A strict-correlation bound on the ground state of five electrons hopping on 11 sites of a honeycomb lattice

A finite lattice model has five spin-polarized electrons, at most one per site. Along two unit vectors at 60°, the sites are A (4,0), B (5,0), C (2,1), D (3,1), E (5,1), F (0,2), G (1,2), H (3,2), J (4,2), K (1,3), L (2,3):

        A B
     C D   E
  F G   H J
     K L

The softened Coulomb pair energy 200/√(r² + 1) is rounded to w = 141, 100, 89, 71, 63, 55, 53, 49, 45, 43 at squared distances r² = 1, 3, 4, 7, 9, 12, 13, 16, 19, 21. A neutralizing background, −(5/11)Σ_j w_ij, gives the rounded site energies v = A −423, B −390, C −444, D −487, E −389, F −335, G −434, H −484, J −420, K −415, L −430. With n_i counting the particles on site i, the Hamiltonian is Ĥ = T + Σ v_i n_i + W, where W is the total repulsion and T hops with amplitude −t = −8 along the bonds AB, AD, BE, CD, CG, DH, EJ, FG, GK, HJ, HL, KL. E₀ is its lowest eigenvalue.

Bounds are rounded outwards (lower ones down, upper ones up). Gaps come from the printed numbers.

The pair energies are
    B   C   D   E   F   G   H   J   K   L
A 141 100 141 100  55  71 100  89  63  71
B      71 100 141  45  55  89 100  53  63
C         141  63 100 141 100  71 100  89
D              89  71 100 141 100  89 100
E                  43  53 100 141  55  71
F                     141  63  49 100  71
G                          89  63 141 100
H                             141 100 141
J                                  71 100
K                                     141

Upper bounds. Without hopping, the best configuration (list of occupied sites) is BDGJL, with repulsion 100 + 55 + 100 + 63 + 100 + 100 + 100 + 63 + 100 + 100 = 881 and site energy −2161, so E₀ ≤ −1280. A trial vector from diagonalizing 462 states gives E₀ ≤ −1308.05, with ⟨n⟩ = A 0.30, B 0.68, C 0.21, D 0.69, E 0.28, F 0.20, G 0.72, H 0.25, J 0.69, K 0.42, L 0.57 (rounding makes them total 5.01). Gaps are relative to the 28.05 that hopping gains.

Lower bounds. For any potential u, Ĥ = (T + Σ (v_i + u_i) n_i) + (W − Σ u_i n_i). The first part describes free fermions, and is at least the sum of its lowest filled levels, which are rounded down here. The second is classical, and is at least its minimum over the 462 configurations.
1. Take u = 0. The filled levels sum to −495.67 − 479.99 − 448.09 − 434.47 − 429.51 = −2287.73. The classical minimum is 757, at BCEFL. So E₀ ≥ −1530.73 (gap 794%).
2. Take u = −v, which leaves bare hopping. The filled levels sum to −18.67 − 14.03 − 10.63 − 8.99 − 5.41 = −57.73. The classical minimum is 881 − 2161 = −1280, at BDGJL. So E₀ ≥ −1337.73 (gap 106%).
3. Take the mean field of the trial occupations, Σ_{j≠i} w_ij ⟨n_j⟩, rounded and shifted: u = (95, 1, 118, 87, 70, 0, 19, 170, 32, 66, 58). The filled levels sum to −417.47 − 402.50 − 391.24 − 389.30 − 375.25 = −1975.76. The classical minimum is 881 − 519 = 362, at ACEHK. So E₀ ≥ −1613.76 (gap 1090%).
4. Maximize over u, which is Kohn–Sham theory with the strictly correlated functional, and round: u = (78, 44, 102, 141, 44, 0, 90, 140, 74, 70, 85). The filled levels sum to −363.43 − 358.36 − 355.33 − 353.62 − 349.98 = −1780.72. The classical minimum is 881 − 434 = 447, at ACEHK (tied with AEFHK and BDGJL). So E₀ ≥ −1333.72 (gap 92%).

Before u is rounded, mixtures of the free ground states and of the classical minima share one density, A 0.46, B 0.54, C 0.37, D 0.54, E 0.46, F 0.09, G 0.54, H 0.46, J 0.54, K 0.46, L 0.54 (uncertified). The determinant of the filled levels is itself a trial state, with energy at most −1288.9. The gap of 25.67 has two sources: the trial vector lies 10.48 above step 4's sum of levels and 15.19 above its classical minimum. Eight of the vector's likeliest configurations are
configuration | repulsion W | Σu | W − Σu above its minimum | probability
BDGJL | 881 | 434 | 0 | 0.224
BDGJK | 872 | 419 | 6 | 0.112
BDFJK | 778 | 329 | 2 | 0.040
BDFJL | 799 | 344 | 8 | 0.040
BCGJL | 853 | 395 | 11 | 0.038
AEGHK | 872 | 422 | 3 | 0.036
ADGJL | 935 | 468 | 20 | 0.033
ADEGL | 896 | 438 | 11 | 0.027

Changing the hopping, with u optimized anew and each gap relative to that hopping's gain:
t | E₀ ≥, with u = 0 | E₀ ≥, best u | E₀ ≤ | gap
3 | −1523.4 | −1298.24 | −1284.69 | 289%
8 | −1530.8 | −1333.72 | −1308.05 | 92%
30 | −1634.4 | −1491.38 | −1456.46 | 20%
80 | −1973.6 | −1851.15 | −1813.35 | 7.1%
300 | −3547.5 | −3437.45 | −3398.18 | 1.9%